Moment hierarchy for the spin-1/2 Heisenberg model on the square-octagon lattice with the diameters of its octagons, J = (1, 1, 1)

Spins 1/2 sit on the infinite square-octagon lattice with the diameters of its octagons. Its 2D cell has four sites (A1 to A4), and A4(0,−1) is A4 shifted by (0,−1) cells. Each cell's ten bonds form three symmetry classes:
class 1, J₁ = 1: A1–A2, A1–A3, A2–A4, A3–A4 (making squares)
class 2, J₂ = 1: A1–A4(0,−1), A2–A3(1,0) (making dimers)
class 3, J₃ = 1: A1–A4(1,−1), A1–A4(−1,−1), A2–A3(1,1), A2–A3(1,−1) (diameters, making chains)
H = Σ J Sᵢ·Sⱼ counts each bond once, with ħ = 1. Bound the ground-state energy per site, e.

Bounds and proved ranges are rounded outwards (lower ends down, upper ends up), and a tiny safety margin can shift even round values. Gaps and percentages come from the printed numbers.

Let c₁, c₂, c₃ be the means of ⟨S·S⟩ over each class. Then e = c₁ + 0.5 c₂ + c₃. Squares give a first bound. Their four-spin terms cancel by S×S = iS, and an unbonded pair is given its extreme S·S.
Let S be A1's spin, and L₁ the sum over A2, A3, L₂ the spin of A4(0,−1) and L₃ the sum over A4(1,−1), A4(−1,−1). For U = −3.5 S − 0.5 L₁ − 0.5 L₂ − 0.5 L₃ + iS×(L₁ + L₂ + L₃) and V = 1.8 + S·(L₁ + L₂ + L₃),
  0 ≤ U†·U + V² = 12.4275 + 12.1 S·L₁ + 12.1 S·L₂ + 12.1 S·L₃ + L₁² + 2L₁·L₂ + 2L₁·L₃ + L₂² + 2L₂·L₃ + L₃².
On average S·L₁ = 2c₁, S·L₂ = c₂, S·L₃ = 2c₃, L₁² ≤ 2, L₁·L₂ ≤ 0.5, L₁·L₃ ≤ 1, L₂² = 0.75, L₂·L₃ ≤ 0.5 and L₃² ≤ 2, so 24.2 c₁ + 12.1 c₂ + 24.2 c₃ ≥ −21.1775.
Multiplying by 0.04132 gives e ≥ −0.87506 + R, with the remainder R = 0.00006 c₁ + 0.00003 c₂ + 0.00006 c₃ (rounded away from zero). Since c₁ ≥ −3/4, c₂ ≥ −3/4 and c₃ ≥ −3/4, R ≥ −0.00012. So e ≥ −0.8752.

Any state bounds e from above. These repeat a unit along the given cell vectors, perhaps with commuting or disjoint gates on top, so that interval arithmetic can evaluate them on the infinite lattice.
optimized unit | repeated by | e ≤
16 unentangled spins | (2,0) (0,2) | −0.5295
16 spins with 40 commuting gates exp(−iθSᶻSᶻ), one a bond, in local axes | (2,0) (0,2) | −0.6674
one 16-site cluster | (2,0) (0,2) | −0.6255
one 16-site cluster joined by four 4-site gates | (2,0) (0,2) | −0.6757

The matrix ⟨P†Q⟩ over any list of operators is positive semidefinite in every state. A ground state averaged over symmetries keeps its energy, so entries can be equated under translations and 8 point operations, and many vanish or coincide by spin symmetries and time reversal. Optimizing over the remaining entries, or moments, is a semidefinite program, whose dual certificate is verified in interval arithmetic. The list is centred on A1, with 1 included, and reach is the sum of an operator's sites' distances from the centre, in bonds. For example, with A1, A2, A4(0,−1) as sites 0 to 2, the matrix's real part, summed over components, includes
P \ Q | S₀ | S₁ | S₂ | iS₀×S₁ | iS₀×S₂
S₀ | 3/4 | c₁ | c₂ | −c₁ | −c₂
S₁ | c₁ | 3/4 | ⟨S₁·S₂⟩ | c₁ | 0
S₂ | c₂ | ⟨S₁·S₂⟩ | 3/4 | 0 | c₂
iS₀×S₁ | −c₁ | c₁ | 0 | 3/8 − (1/2)c₁ | (1/2)⟨S₁·S₂⟩
iS₀×S₂ | −c₂ | 0 | c₂ | (1/2)⟨S₁·S₂⟩ | 3/8 − (1/2)c₂

rung | operators added (how many) | moments | e ≥ | relative gap to −0.6757 | uncertified c₁, c₂, c₃ | seconds
1 | Sᵢ to reach 1 (6) | 9 | −1.8751 | 178% | −0.75, −0.75, −0.75 | <0.1
2 | Sᵢ to reach 3 (53) | 91 | −1.5886 | 135% | −0.67, −0.33, −0.75 | <0.1
3 | Sᵢ·Sⱼ on bonds to reach 4 (31) | 179 | −1.0663 | 58% | −0.42, −0.24, −0.52 | <0.1
4 | Sᵢ×Sⱼ on bonds to reach 4 (31) | 347 | −0.7630 | 13% | −0.31, −0.22, −0.34 | 0.1
5 | rank-2 SᵢSⱼ on bonds to reach 4 (31) | 347 | −0.7630 | 13% | −0.31, −0.22, −0.34 | 0.1
6 | products of spins two steps apart to reach 2 (75) | 922 | −0.7521 | 11% | −0.31, −0.22, −0.33 | 0.7
7 | three-spin products to reach 2 (40) | 1162 | −0.7508 | 11% | −0.31, −0.21, −0.34 | 0.9
8 | Sᵢ to reach 4 (106); Sᵢ×Sⱼ on bonds to reach 6 (90); three-spin products to reach 4 (140) | 4389 | −0.7378 | 9.2% | −0.30, −0.20, −0.34 | 42
Rank 2 is the symmetric traceless part of the tensor product, and pairs two steps apart get all three products. Three-spin products live on connected triples, as Sᵢ(Sⱼ·Sₖ) and Sᵢ·(Sⱼ×Sₖ). The levels of a two-arm star require 2c₃ ≥ −1, but rungs 1, 2 and 3 have −1.50, −1.50 and −1.04. Rung 4 has −0.68.

Starting from rung 7's −0.7508, each group of operators is either dropped or extended by one shell, and the extensions' gains were used to choose rung 8:
operators | e ≥ if dropped | next reach (how many) | moments | e ≥ if extended
Sᵢ | −0.7764 | 4 (106) | 2034 | −0.7471
Sᵢ·Sⱼ on bonds | −0.7514 | 5 (74) | 1632 | −0.7506
Sᵢ×Sⱼ on bonds | −0.7700 | 5 (74) | 2101 | −0.7449
rank-2 SᵢSⱼ on bonds | −0.7509 | 5 (74) | 2571 | −0.7508
products of spins two steps apart | −0.7610 | 3 (111) | 1446 | −0.7501
three-spin products | −0.7521 | 3 (120) | 1605 | −0.7462
Dropping Sᵢ costs most, 0.0256 or 34% of that rung's gap. Of the extensions that were run, that of Sᵢ×Sⱼ on bonds gains most, 0.0059 or 7.9% of that rung's gap. Adding Sᵢ·Sⱼ on bonds gained 0.5223 at first, but only 0.0006 of that is lost by dropping them now.

Rung 8 raises the −0.8752 worked out above to −0.7378, with a separate certificate that isn't printed. So −0.7378 ≤ e ≤ −0.6757, which is 0.1462 to 0.2083 below the unentangled state's −0.5295. Diagonalizing 20 sites with periods (2,−1) (1,2) gives an uncertified −0.6328, which the upper bound rules out for the infinite lattice. Minimizing and maximizing a mean under rung 7 and e ≤ −0.6757 bounds it too.
symmetry-averaged mean | rung 8, uncertified | best trial state | proved range
c₁ | −0.302 | −0.294 | −0.451 to −0.095
c₂ | −0.199 | −0.127 | −0.503 to 0.044
c₃ | −0.336 | −0.318 | −0.445 to −0.147
S·S on A1–A4 (2 steps) | 0.198 | not run | ≥ −0.104
S·S on A1–A2(−1,0) (2 steps) | 0.014 | not run | −0.060 to 0.092
S·S on A1–A1(0,1) (3 steps) | −0.084 | not run | −0.314 to 0.207
S·S on A1–A4(1,0) (3 steps) | 0.078 | not run | not run
S·S on A1–A4(0,−2) (4 steps) | 0.176 | not run | not run

At other values of J₃, rung 7 and a state with commuting gates, its repeating unit and angles chosen afresh for each row, give these bounds, beside the rung's uncertified means:
J₃ | e ≥ | e ≤ | relative gap | c₁ | c₂ | c₃ | S·S on A1–A4
0.25 | −0.5694 | −0.4682 | 22% | −0.41 | −0.28 | −0.06 | 0.22
0.5 | −0.6076 | −0.5242 | 16% | −0.38 | −0.24 | −0.22 | 0.22
0.75 | −0.6720 | −0.5915 | 14% | −0.34 | −0.23 | −0.29 | 0.21
1.25 | −0.8390 | −0.7498 | 12% | −0.28 | −0.20 | −0.37 | 0.19
1.5 | −0.9334 | −0.8367 | 12% | −0.26 | −0.19 | −0.39 | 0.18
2 | −1.1349 | −1.0194 | 11% | −0.22 | −0.17 | −0.42 | 0.16